Delsarte–Yudin bounds for 18 pure states on ℂP² with the frame potential (1 − r²)⁵

N = 18 pure states of a system with 3 levels act as classical particles. Unit vectors x and y have the distance r = √(1 − |⟨x,y⟩|²). The energy E sums (1 − r²)⁵ over all 153 pairs, and E₀ is its minimum.

Bounds are rounded outwards (lower ones down, upper ones up) after allowing for numerical error, which can move even a round value. Gaps come from the printed bounds.

With t = |⟨x,y⟩|², a pair has f(t) = t⁵. The zonal polynomials of ℂP² are P₁ = (3t − 1)/2, P₂ = (10t² − 8t + 1)/3, P₃ = (35t³ − 45t² + 15t − 1)/4, P₄ = (126t⁴ − 224t³ + 126t² − 24t + 1)/5, … By the addition theorem, each structure factor S_k = 1 + (1/9) Σ_pairs P_k(t) is a sum of squares. For h = Σ c_k P_k,
E = 162 c₀ − 9 h(1) + Σ_pairs (f − h) + 9 Σ_(k≥1) c_k S_k,
so E₀ ≥ 162 c₀ − 9 h(1) if h ≤ f and c₁, c₂, … ≥ 0.

Where should h touch f? The uniform moments are ⟨t^j⟩ = 1/3, 1/6, 1/10, … If S₁ to S_m vanished, a particle's 17 partners would have Σ t^j = 18⟨t^j⟩ − 1 = 5, 2, 4/5, … up to j = m. Rule m, the Gauss or Radau quadrature for these sums, puts w partners at each root t of a polynomial. As f's derivatives are nonnegative, its Hermite interpolant there is an h ≤ f. Each has c_k ≥ 0, and proves E₀ ≥ 9 Σ w f. The last column is the rule's own 1 + Σ w P_(m+1)(t), which no real configuration can make negative. All entries are calculated from the unrounded t and w.
m | polynomial | t (w) | f(t) | lower bound | S_(m+1)
1 | 17t − 5 | 5/17 (17) | 0.002201 | 0.336 | −1.8
2 | t(5t − 2) | 0 (4.5), 2/5 (12.5) | 0, 0.01024 | 1.151 | 0
The rule for m = 3 is the same. Rule 2 has S₄ = 3.0, S₅ = −0.14, S₆ = 1.1, S₇ = 0.87, S₈ = 1.7.

For an explicit h of degree 2, round the nodes to 0, 0.4, 0.4 (doubled where h is tangent). Calculated unrounded and shown to 5 decimals, f's divided differences are
order 0: 0, 0.01024, 0.01024
order 1: 0.0256, 0.128
order 2: 0.256
h = 0.0256t + 0.256t(t − 0.4)
= −0.0768t + 0.256t²
= 0.01707 + 0.08533 P₁ + 0.0768 P₂.
Here f − h = t(t − 0.4)² f⁽³⁾(ξ)/6 ≥ 0, h(1) = 0.1792 and E₀ ≥ 1.15.

Rule 2 violates S₅ ≥ 0. Linear programs go further, with h ≤ f proved in interval arithmetic.
degree | k > 2 held at S_k ≈ 0 | nearest shells t (w) with w ≥ 0.01, uncertified | lower bound | next S_k ≤ −0.002 (k ≤ 14) | seconds
5 | 5 | 0.006 (4.63), 0.402 (12.37) | 1.169 | – | 0.03

The best of 1000 numerical descents has, numerically, 5 kinds of site (4 + 4 + 4 + 4 + 2), with t from 1×10⁻⁷ to 0.480. Its verified energy gives 1.169 ≤ E₀ ≤ 1.315. Relative to the upper bound, the gap is 74% at degree 1, 12% at 2 and 11% at 5.

Of the remaining gap of 0.146, Σ (f − h) supplies 79.7% (all shares are uncertified, and from unrounded values). Here the trial's pairs are assigned to the relaxed optimum's nearest shell in t:
r | partners, relaxed | partners, trial | share of gap
0.773 | 12.4 | 12.56 | 76.6%
0.997 | 4.63 | 4.44 | 3.1%
The S_k supply 20.3%. Forbidding P_k at degree 5 adds the last column to the relative gap. A 0 means zero within the solvers' tolerance.
k | c_k | relaxed S_k | trial S_k | share of gap | loss
1 | 0.0793 | 0 | 4.5×10⁻⁵ | under 0.1% | 89%
2 | 0.0735 | 0 | 0.017 | 7.6% | 60%
3 | 0 | 0.035 | 0.16 | 0% | 0
4 | 0 | 2.9 | 2.7 | 0% | 0
5 | 0.0140 | 0 | 0.15 | 12.7% | 1.3%

No slack term can exceed the gap, so a ground state has every r ≥ 0.5 (by interval bounds on the last f − h; the trial's least is 0.721) and S₁ ≤ 0.146/(9c₁) ≤ 0.21.